Free energy of the repulsive lattice gas on the Shastry–Sutherland lattice

The infinite Shastry–Sutherland lattice has sites A, B, C and D in each cell (x,y). The bonds are A–B, A–B(−1,0), A–C, A–C(0,−1), A–D(−1,−1), B–C, B–D, B–D(0,−1), C–D, C–D(−1,0) and their translates, where a bare letter means cell 0. Each site holds n = 0 or 1 particles. The Boltzmann weight has a factor (1/5)^(nᵢnⱼ) for each bond and 8^nᵢ for each site. Z sums these weights on a box of N sites with free boundaries. Bound p = lim (ln Z)/N, which is −βf per site.

Bounds are rounded outwards (lower ones down, upper ones up). Gaps and percentages come from the printed numbers.

Give the states 0, 1 independent probabilities (4/9, 5/9) on A and D; (6/7, 1/7) on B and C. By Gibbs–Bogoliubov, p is at least any state's entropy plus its mean log weight, here 0.54854 + 0.24099 ln(1/5) + (22/63) ln 8, so p ≥ 0.8868.

Order the sites by y, then x, then letter, and write the weight as a product of one factor W per site, which depends on that site and on a few earlier ones, its shield. Summing over the last site turns its W into a number R(shield), and so on backwards, so each site multiplies Z by between min R and max R. Moving a positive factor from some sites in one W to their translates in another leaves p unchanged, and can make R more even. Each site is numbered 0, and its shield 1, 2, … is the first k of its list, but always includes those before the semicolon, with which it interacts.
A: B(−1,0), C(0,−1), D(−1,−1); D(−1,0), D(0,−1), C(1,−1), D(1,−1), C(2,−1), D(−2,0)
B: A, D(0,−1); D(−1,0), C(1,−1), D(1,−1), C(2,−1), D(2,−1), D(−2,0), C(−1,0)
C: B, A, D(−1,0); D(1,−1), D(−2,0), C(1,−1), D(0,−1), C(−1,0), C(2,−1)
D: C, B; D(1,−1), D(−1,0), C(1,−1), D(0,−1), C(2,−1), D(2,−1), D(−2,0)

With nothing moved, only the sites that interact with site 0 matter.
A: W = (1/5)^(n₀n₁ + n₀n₂ + n₀n₃) · 8^n₀, so R(000) = 1 + 8 = 9, R(001) = R(010) = R(100) = 1 + 8/5 = 13/5, R(011) = R(101) = R(110) = 1 + 8/25 = 33/25, R(111) = 1 + 8/125 = 133/125.
B: W = (1/5)^(n₀n₁ + n₀n₂) · 8^n₀, so R(00) = 1 + 8 = 9, R(01) = R(10) = 1 + 8/5 = 13/5, R(11) = 1 + 8/25 = 33/25.
C: W = (1/5)^(n₀n₁ + n₀n₂ + n₀n₃) · 8^n₀, so R(000) = 1 + 8 = 9, R(001) = R(010) = R(100) = 1 + 8/5 = 13/5, R(011) = R(101) = R(110) = 1 + 8/25 = 33/25, R(111) = 1 + 8/125 = 133/125.
D: W = (1/5)^(n₀n₁ + n₀n₂) · 8^n₀, so R(00) = 1 + 8 = 9, R(01) = R(10) = 1 + 8/5 = 13/5, R(11) = 1 + 8/25 = 33/25.
Hence 133/125 × 33/25 × 133/125 × 33/25 ≤ e^(4p) ≤ 9 × 9 × 9 × 9, and 0.169 ≤ p ≤ 2.198.

At k = 2, move factors from 1 of A to 0 of B; 2 of A to 0 of C; 3 of A to 0 of D; 1 of B to 0 of A; 2 of B to 0 of D; 2 of D to 0 of B; 1 of D to 0 of C and 1,2 of D to 0,1 of C.
A: W = (1/5)^(n₀n₁ + n₀n₂ + n₀n₃) · 8^n₀ · (5/3)^(−n₀ + n₁ + n₃) · 2^n₂, so R(000) = 1 + 24/5 = 29/5, R(001) = R(100) = 5/3 + 8/5 = 49/15, R(010) = 2 + 48/25 = 98/25, R(011) = R(110) = 10/3 + 16/25 = 298/75, R(101) = 25/9 + 8/15 = 149/45, R(111) = 50/9 + 16/75 = 1298/225.
B: W = (1/5)^(n₀n₁ + n₀n₂) · 8^n₀ · (3/5)^(n₀ − n₁ − n₂) · (2/5)^n₀, so R(00) = 1 + 48/25 = 73/25, R(01) = R(10) = 5/3 + 16/25 = 173/75, R(11) = 25/9 + 16/75 = 673/225.
C: W = (1/5)^(n₀n₁ + n₀n₂ + n₀n₃) · 8^n₀ · (1/2)^n₀ · (2/5)^n₀ · (5/3)^(n₀n₁), so R(000) = 1 + 8/5 = 13/5, R(001) = R(010) = 1 + 8/25 = 33/25, R(011) = 1 + 8/125 = 133/125, R(100) = 1 + 8/15 = 23/15, R(101) = R(110) = 1 + 8/75 = 83/75, R(111) = 1 + 8/375 = 383/375.
D: W = (1/5)^(n₀n₁ + n₀n₂) · 8^n₀ · (3/5)^(2n₀ + n₁n₂) · (5/2)^(n₁ + n₂), so R(00) = 1 + 72/25 = 97/25, R(01) = R(10) = 5/2 + 36/25 = 197/50, R(11) = 15/4 + 54/125 = 2091/500.
Hence 49/15 × 173/75 × 383/375 × 97/25 ≤ e^(4p) ≤ 29/5 × 673/225 × 13/5 × 2091/500, and 0.849 ≤ p ≤ 1.310.

Next, arbitrary moved factors are optimized for each side separately, the lower one by a local search. The upper bound is then the Markov entropy decomposition, which replaces the entropy per site by that of a site given its shield. Gaps are relative to Δ = p − 0.7270, the gain over uniformly random states, which is 0.284 at the midpoint of the best bounds.
k | shield states | p ≥ | p ≤ | gap/Δ | time
2 | 24 | 0.961 | 1.064 | 36% | 0.2 s
3 | 32 | 0.970 | 1.055 | 30% | 0.2 s
4 | 64 | 0.988 | 1.031 | 15% | 0.3 s
5 | 128 | 1.000 | 1.021 | 7.4% | 0.4 s
6 | 256 | 1.0070 | 1.0149 | 2.8% | 0.4 s
7 | 512 | 1.0085 | 1.0134 | 1.7% | 1 s
8 | 1,024 | 1.0097 | 1.0122 | 0.88% | 2 s
9 | 2,048 | 1.0102 | 1.0118 | 0.56% | 15 s

The Bethe approximation, 1.0415, lies 10% of Δ above the best upper bound. At k = 7, the upper bound is 2.198 with nothing moved, 1.2382 with one-site factors, 1.0189 with pairs, 1.0137 with triples and 1.0134 with four-site factors, as with all factors.

The local distribution that attains the k = 9 upper bound has, uncertified, ⟨nᵢnⱼ⟩ = 0.075 and ⟨nᵢ⟩ = 0.366, against 0.096 and 0.349 in the product state. With the weight 8^(nᵢ) changed to w^(nᵢ), w = 80/11 gives p ≤ 0.9773 and w = 44/5 gives p ≤ 1.0470. As p is convex in ln w, with slope ⟨nᵢ⟩, chords to p ≥ 1.0102 prove 0.345 ≤ ⟨nᵢ⟩ ≤ 0.387, averaged over sites.